The one-dimensional exponential model of [Li–H–He]³⁺

Three electrons on a continuous line repel by w(r) = exp(−r/2), in atomic units. Fixed nuclei of charges 3, 1 and 2 at x = −2.75, −1.25 and 2.75 attract each with v(x) = −3 exp(−|x + 2.75|/2) − exp(−|x + 1.25|/2) − 2 exp(−|x − 2.75|/2). E is the lowest doublet, and E′ the second doublet. Nuclear repulsion is not included.

Bounds, including those on v, orbital energies and Onsager's cost, are rounded outwards (lower ones down, upper ones up). Gaps and the percentage recovered come from the printed numbers.

Cutting the line at ±10 with Neumann conditions can only lower E, and v ≥ −0.096 outside. With one, two or three electrons out there, their repulsion dropped and the rest bounded as below, the energy is at least −4.833 − 0.096 = −4.929, −2.751 − 2 × 0.096 = −2.943 or −3 × 0.096 = −0.288. So a lower bound for |x| < 10 holds on the whole line, up to −4.929.

At the nuclei, v(−2.75) = −3 − exp(−0.75) − 2 exp(−2.75) = −3.600, v(−1.25) = −3 exp(−0.75) − 1 − 2 exp(−2) = −2.688 and v(2.75) = −3 exp(−2.75) − exp(−2) − 2 = −2.327. Inside the cuts, orbitals 1 to 5 have energies of at least −2.751, −1.899, −1.682, −1.267, −0.922. Dropping w gives E ≥ −2 × 2.751 − 1.899 = −7.401.

Onsager: w is positive definite, so the three electrons with countercharges 1.2, 0.7 and 0.6 at −2.75, −1.25 and 2.75 have energy ≥ 0, self-terms included. In place of their repulsion, v becomes −1.8 exp(−|x + 2.75|/2) − 0.3 exp(−|x + 1.25|/2) − 1.4 exp(−|x − 2.75|/2), at a cost of ½(3 + 1.2² + 0.7² + 0.6²)w(0) + 0.84w(1.5) + 0.42w(4) + 0.72w(5.5) ≤ 3.145. The new levels inside the cuts give E ≥ −2 × 1.420 − 1.059 − 3.145 = −7.044, recovering 33% of w's effect (about 1.08).

A preliminary trial state gives E ≤ −6.32. Bazley's inequality w ≥ P[P(w + c)⁻¹P]⁻¹P − c holds for any projection P and shift c > 0. If P keeps the orbital products with energy under the cutoff −6.32 + 3c, all others stay at or above −6.32, and a finite matrix gives the bound. Projected singly, the pairs in the orbitals (1,1,2), even or odd under exchange, would trade means for harmonic means:
pair | number | ⟨w⟩ | 1/⟨1/(w + 0.2)⟩ − 0.2
(1,1) even | 1 | 0.691 | 0.643
(1,2) odd | 1.5 | 0.488 − 0.087 ≈ 0.401 | 0.348
(1,2) even | 0.5 | 0.488 + 0.087 ≈ 0.575 | 0.474
First order is about −7.401 + 0.691 + 1.5 × 0.401 + 0.5 × 0.575 ≈ −5.821. The cutoff −5.72 keeps twelve doublets and gives −6.352. The best trial state's main configurations in the first eight orbitals have these uncertified weights.
orbitals | energy | in that matrix's lowest state | in the best trial state
(1,1,3) | −2 × 2.751 − 1.682 = −7.184 | 0.8370 | 0.8278
(1,1,2) | −2 × 2.751 − 1.899 = −7.401 | 0.1358 | 0.1345
(1,1,4) | −2 × 2.751 − 1.267 = −6.769 | 0.0232 | 0.0235
(1,3,4) | −2.751 − 1.682 − 1.267 = −5.700 | left out | 0.0033
(2,2,3) | −2 × 1.899 − 1.682 = −5.480 | left out | 0.0033
(1,1,5) | −2 × 2.751 − 0.922 = −6.424 | 0.0028 | 0.0027
(1,3,5) | −2.751 − 1.682 − 0.922 = −5.355 | left out | 0.0013
all others | – | 0.0012 | 0.0036

Rayleigh–Ritz with walls at ±10 gives upper bounds, and gaps are relative to w's effect, 1.08.
c | cutoff | Neumann states | lower | upper | gap | time
0.2 | −5.72 | 12 | −6.352 | −6.308 | 4.1% | 40 ms
0.5 | −4.82 | 39 | −6.3308 | −6.3217 | 0.84% | 50 ms
1 | −3.32 | 156 | −6.3265 | −6.3236 | 0.27% | 70 ms
2 | −0.32 | 886 | −6.32494 | −6.32423 | 0.066% | 0.50 s
At the fixed cutoff −3.32, c = 0.05 gives −6.3314, c = 0.5 gives −6.3278, c = 1 gives −6.3265 and c = 1.1 gives only the omitted states' −3.32 − 3 × 1.1 = −6.62. Altogether −6.32494 ≤ E ≤ −6.32423.

The same method encloses the other state.
state | bound without w (inside the cuts) | main orbitals and weight | lower | upper | minus E
second doublet | −7.184 | (1,1,2), 69% | −5.86608 | −5.86524 | [0.45815, 0.45970]

Moving the three nuclei gives:
spacings | nuclear repulsion | that plus E | E′ − E
0.5, 3 | 3w(0.5) + 2w(3) + 6w(3.5) = 3.8253 | [−3.59739, −3.59652] | [0.58483, 0.58760]
1, 3.5 | 3w(1) + 2w(3.5) + 6w(4.5) = 2.7995 | [−4.0240, −4.0225] | [0.4950, 0.4982]
1.5, 4 | 3w(1.5) + 2w(4) + 6w(5.5) = 2.071337 | [−4.25361, −4.25289] | [0.45815, 0.45970]
2, 4.5 | 3w(2) + 2w(4.5) + 6w(6.5) = 1.5471 | [−4.3870, −4.3857] | [0.4547, 0.4590]
3, 5.5 | 3w(3) + 2w(5.5) + 6w(8.5) = 0.8828 | [−4.5335, −4.5305] | [0.4959, 0.5019]
The total falls at each step outwards.